Ground-state bootstrap of a chain of quartic oscillators

On the whole of ℝ³, with ħ = 1, H = 0.5p_x² + 0.5p_y² + 0.25p_z² + V and
  V = 0.5(x² + y² + z²) + 0.25(x⁴ + y⁴ + z⁴) + 0.5(y − z)² + 2(x − y)².
Bound the ground energy E₀ on both sides.

Bounds, including derived ones, are rounded outwards (lower ones down, upper ones up). Widths, growth factors and percentages come from the printed numbers, and keep two significant digits.

Expanded, V = 0.25x⁴ + 0.25y⁴ + 0.25z⁴ + 2.5x² − 4xy + 3y² − yz + z². The ground state is invariant under (x, y, z) → (−x, −y, −z). The partial derivatives of V are
  V_x = x³ + 5x − 4y
  V_y = y³ − 4x + 6y − z
  V_z = z³ − y + 2z
Stationarity, ⟨[H, O]⟩ = 0, gives
  O = xp_x: ⟨p_x²⟩ = ⟨x⁴⟩ + 5⟨x²⟩ − 4⟨xy⟩
  O = yp_y: ⟨p_y²⟩ = ⟨y⁴⟩ − 4⟨xy⟩ + 6⟨y²⟩ − ⟨yz⟩
  O = zp_z: ⟨p_z²⟩ = 2⟨z⁴⟩ − 2⟨yz⟩ + 4⟨z²⟩
  O = xp_y − yp_x: −⟨x³y⟩ + ⟨xy³⟩ − 4⟨x²⟩ + ⟨xy⟩ − ⟨xz⟩ + 4⟨y²⟩ = 0
  O = 0.5xp_z − zp_x: −⟨x³z⟩ + 0.5⟨xz³⟩ − 0.5⟨xy⟩ − 4⟨xz⟩ + 4⟨yz⟩ = 0
So E₀ = ⟨ε⟩, with ε = 0.75x⁴ + 0.75y⁴ + 0.75z⁴ + 5x² − 8xy + 6y² − 2yz + 2z².

Every state has ⟨O†O⟩ ≥ 0, and the ground state also has ⟨O†[H, O]⟩ ≥ 0, as O cannot lower its energy. For O = ∂_x + W, with a polynomial W, these are ⟨P⟩ ≥ 0 and ⟨N⟩ ≥ 0, where
  P = xV_x + W² − W_x, N = ½V_xx − 2WV_x + 0.5W_x² + 0.5W_y² + 0.25W_z², and likewise in the other variables, with their own ⟨p²⟩ from above as the first term of P.

From below:
  O = ∂_x + 2.1x − 0.9y − 0.1z: P₁ = x⁴ + 9.41x² − 7.78xy − 0.42xz + 0.81y² + 0.18yz + 0.01z² − 2.1
  O = ∂_y − 0.9x + 2.3y − 0.3z: P₂ = y⁴ + 0.81x² − 8.14xy + 0.54xz + 11.29y² − 2.38yz + 0.09z² − 2.3
  O = ∂_z − 0.1x − 0.3y + 2.1z: P₃ = 2z⁴ + 0.01x² + 0.06xy − 0.42xz + 0.09y² − 3.26yz + 8.41z² − 2.1
  ε − 0.5P₁ − 0.5P₂ − 0.25P₃ = 0.25x⁴ + 0.25y⁴ + 0.25z⁴ − 0.1125x² − 0.055xy + 0.045xz − 0.0725y² − 0.085yz − 0.1525z² + 2.725
This equals 2.657 + vᵀGv, where the positive pivots of G's Gaussian elimination show that it is a sum of squares:
  v = (z², yz, y², xz, xy, x², 1), G = [0.25, 0, −0.05, 0, 0.04, −0.03, −0.07625; 0, 0.1, 0, −0.04, 0.04, 0.06, −0.0425; −0.05, 0, 0.25, −0.04, 0, −0.04, −0.03625; 0, −0.04, −0.04, 0.06, −0.06, 0, 0.0225; 0.04, 0.04, 0, −0.06, 0.08, 0, −0.0275; −0.03, 0.06, −0.04, 0, 0, 0.25, −0.05625; −0.07625, −0.0425, −0.03625, 0.0225, −0.0275, −0.05625, 0.068], pivots ≈ 0.25, 0.10, 0.24, 0.037, 0.0086, 0.19, 0.0033
Hence E₀ ≥ 2.657.

From above:
  O = ∂_x + 2.49x − 0.106y − 0.031z: N₄ = −4.98x⁴ + 0.212x³y + 0.062x³z − 23.4x² + 20.98xy + 0.31xz − 0.848y² − 0.248yz + 5.60590825
  O = ∂_y − 0.106x + 2.66y − 0.19z: N₅ = 0.212xy³ − 5.32y⁴ + 0.38y³z − 0.848x² + 22.552xy − 1.732xz − 30.42y² + 7.6yz − 0.38z² + 6.552443
  O = ∂_z − 0.031x − 0.19y + 2.4z: N₆ = 0.062xz³ + 0.38yz³ − 4.8z⁴ − 0.062xy + 0.124xz − 0.38y² + 5.56yz − 8.1z² + 2.4585305
  −ε − 0.2N₄ − 0.2N₅ − 0.24N₆ = 0.246x⁴ − 0.0424x³y − 0.0124x³z − 0.0424xy³ − 0.01488xz³ + 0.314y⁴ − 0.076y³z − 0.0912yz³ + 0.402z⁴ − 0.1504x² − 0.69152xy + 0.25464xz + 0.3448y² − 0.8048yz + 0.02z² − 3.02171757
This equals −3.45 + Σ vᵀGv:
  v = (z², yz, y², xz, xy, x², 1), G = [0.402, −0.0456, −0.12, −0.00744, 0.134, −0.078, −0.139; −0.0456, 0.24, −0.038, −0.134, 0.056, 0.101, −0.1574; −0.12, −0.038, 0.314, −0.056, −0.0212, −0.19, 0.0709; −0.00744, −0.134, −0.056, 0.156, −0.101, −0.0062, 0.12732; 0.134, 0.056, −0.0212, −0.101, 0.38, −0.0212, −0.34576; −0.078, 0.101, −0.19, −0.0062, −0.0212, 0.246, −0.0752; −0.139, −0.1574, 0.0709, 0.12732, −0.34576, −0.0752, 0.42828243], pivots ≈ 0.40, 0.23, 0.27, 0.050, 0.27, 0.047, 0.0091
  v = (z, y), G = [0.298, −0.245; −0.245, 0.203], pivots ≈ 0.30, 0.0016
Hence E₀ ≤ 3.45.

Give weight 1 to x, y and z and weight 2 to each momentum. Both conditions, for all O up to a total weight, and stationarity, for products of two such O, form a semidefinite program in the moments. Its least and greatest ⟨H⟩ bound E₀, and its duals are checked exactly. The width between the bounds is relative to the zero-point energy, E₀ − min V ≈ 2.78.

constraints | free moments | lower | upper | width | seconds
⟨V⟩ with position moments only | 21 | 0 | none | — | 0.02
weight 2, without ⟨O†[H, O]⟩ ≥ 0 | 18 | 2.680 | none | — | 0.02
weight 2 (13 operators) | 18 | 2.680 | 2.91 | 0.083 | 0.03
weight 3 (32 operators) | 52 | 2.77546 | 2.7788 | 0.0012 | 0.2
weight 4 (71 operators) | 109 | 2.77559760 | 2.7756041 | 2.3×10⁻⁶ | 2
weight 5 (140 operators) | 225 | 2.77559785 | 2.77559786 | 3.6×10⁻⁹ | 38

Trial states give E₀ ≤ 2.948 (Hartree product) and E₀ ≤ 2.77559786 (24 oscillator states a variable). The bootstrap's upper bound passes the first at weight 2.

With constraints left out at weight 3, each bound's distance from the opposite end of the best interval, [2.77559785, 2.77559786], grows by the factor in brackets:

restriction | lower | upper
momenta appear in no product | 2.77475 (×6.2) | 2.849 (×23)
no O above weight 2 mixes variables | 2.77473 (×6.3) | 2.7804 (×1.5)
⟨O†O⟩ only without momenta | 1.89 (×6400) | 2.857 (×25)
⟨O†O⟩ only to weight 2 | 2.680 (×690) | 2.91 (×42)
no O of weight 3 acts on z | 2.748 (×200) | 2.815 (×12)

The same constraints bound other means. The further columns are uncertified.

mean of | certified at weight 3 | a loose optimum at weight 2, without ⟨O†[H, O]⟩ ≥ 0 | Hartree product state
x² | [0.2590, 0.2606] | 0.29 | 0.21
y² | [0.2420, 0.2434] | 0.27 | 0.19
z² | [0.2253, 0.2269] | 0.25 | 0.22
xy | [0.0934, 0.0948] | 0.12 | 0 within 10⁻⁴
yz | [0.0346, 0.0357] | 0.047 | 0 within 10⁻⁴
xz | [0.0206, 0.0217] | 0.031 | 0 within 10⁻⁴
x⁴ | [0.1965, 0.2017] | 0.083 | 0.13
p_x² | [1.1206, 1.1228] | 1.06 | 1.19

The covariance of x and y is in [0.0934, 0.0948], so they are correlated. A Gaussian with variances 0.21, 0.19 and 0.22 gives E₀ ≤ 2.949, above the best upper bound by 6.2% of the zero-point energy. The harmonic approximation min V + ½Σω, with min V ≈ 0 and ω ≈ 0.83, 1.32, 3.09, gives 2.62, which is provably too low.